Bottom of the lowest band, from local energies, in a simple cubic lattice with space group Pn3̄m

A particle in the infinite continuum has H = −∇² + V, where

V = −20 C₁
C₁ = sin 2x sin 2y cos z + cyclic

Lengths are in units of a/2π and energies of (2πħ/a)²/2m, for a cube of side a. Reciprocal vectors G = (h, j, l) have integer entries, and |G|² = h² + j² + l². Bound the least energy E₀, which is measured from V's mean. “+ cyclic” adds the two images, under x → y → z → x, of all the terms before it in its sum.

Bounds are rounded outwards (lower ones down, upper ones up). Percentages come from the printed numbers.

Term by term V ≥ −(20×3) = −60, and subdividing the cell proves V ≥ v = −44.7. To improve on E₀ ≥ −44.7, write H = (∇ + ∇S)†·(∇ + ∇S) + ε, with S real and periodic. Here ε = V + ∇²S − |∇S|² is the local energy of exp(−S). The first term is nonnegative and annihilates exp(−S), so min ε ≤ E₀ ≤ max ε (Barta).

Build S from C₁. Each symmetrized wave C below has −∇²C = tC, so its coefficient in ∇Cᵢ·∇Cⱼ is that in CᵢCⱼ times (tᵢ + tⱼ − t)/2.

wave | t | size at most
C₁ | 9 | 3
C₂ = cos(x + y) − cos(x − y) + cyclic | 2 | 6
C₃ = cos 2x + cos 2y + cos 2z | 4 | 3
C₄ = sin 3x sin y + sin 3x sin z + cyclic | 10 | 6
C₅ = cos 4x + cos 4y + cos 4z | 16 | 3
C₆ = cos 4x sin y sin z + cyclic | 18 | 3
C₇ = cos(3x + 3y) − cos(3x − 3y) + cyclic | 18 | 6
C₈ = cos 4x cos 2y + cos 4x cos 2z + cyclic | 20 | 6
C₉ = cos 4x sin 3y sin z + cos 4x sin y sin 3z + cyclic | 26 | 6
C₁₀ = cos(4x + 4y) + cos(4x − 4y) + cyclic | 32 | 6
C₁₁ = cos 4x sin 3y sin 3z + cyclic | 34 | 3
C₁₂ = cos 4x cos 4y cos 2z + cyclic | 36 | 3

C₁² = 3/8 − (1/8) C₂ + (1/8) C₃ + (1/4) C₄ − (1/4) C₅ − (1/4) C₆ − (1/8) C₇ − (1/8) C₈ − (1/4) C₉ + (1/16) C₁₀ − (1/4) C₁₁ + (1/8) C₁₂, so |∇C₁|² = 27/8 − C₂ + (7/8) C₃ + C₄ − (1/4) C₅ + (1/8) C₈ + C₉ − (7/16) C₁₀ + 2 C₁₁ − (9/8) C₁₂

For S = s₁C₁, ε has mean −3.375 s₁², and its terms include C₁ times −20 − 9 s₁.

The coefficient −20/9 would make ∇²S cancel V. Tuned for a term-by-term estimate, S = −0.36 C₁ gives
ε = −0.4374 − 16.76 C₁ + 0.1296 C₂ − 0.1134 C₃ − 0.1296 C₄ + 0.0324 C₅ − 0.0162 C₈ − 0.1296 C₉ + 0.0567 C₁₀ − 0.2592 C₁₁ + 0.1458 C₁₂.
The waves add up to at most 54.71 in size, so E₀ ≥ −55.2, which is no better than v.

Tuned for the true minimum, S = −C₁ gives
ε = −3.375 − 11 C₁ + C₂ − 0.875 C₃ − C₄ + 0.25 C₅ − 0.125 C₈ − C₉ + 0.4375 C₁₀ − 2 C₁₁ + 1.125 C₁₂.
Subdivision proves −25.3 ≤ ε ≤ 25 everywhere.

Since min ε is concave in S, it can be maximized numerically, and then proved by subdivision. The listed waves join S in order of their terms' sizes in the last ε above. The shortfall is measured from the upper end of −21.928 ≤ E₀ ≤ −21.927, which Ritz's method and a Schur complement give in 683 fully symmetric functions (the ground state is positive, so it has that symmetry).

waves in S | rounded coefficient of C₁ | E₀ ≥ | relative shortfall | time
C₁ | −1.0 | −25.3 | 15% | 0.7 s
+ C₂, C₄ | −0.99 | −25.0 | 14% | 2.0 s
+ C₉, C₁₁, C₁₂ | −1.3 | −23.2 | 5.8% | 0.6 s
+ C₃, C₅, C₆, C₇, C₈, C₁₀ | −1.3 | −22.72 | 3.6% | 1.0 s

The dual of the first row minimizes the energy over densities subject only to the uncertainty relation ⟨−∇²⟩ ≥ (81/4) ⟨C₁⟩²/⟨27/8 − C₂ + (7/8) C₃ + C₄ − (1/4) C₅ + (1/8) C₈ + C₉ − (7/16) C₁₀ + 2 C₁₁ − (9/8) C₁₂⟩. These means are uncertified:

mean of | relaxed density | ground state
C₁ | 1.6 | 1.6
−∇² | 7.5 | 10

Second-order perturbation theory gives −20²×(3/8)/9 ≈ −16.67, which is provably too high, by about 24% of |E₀|.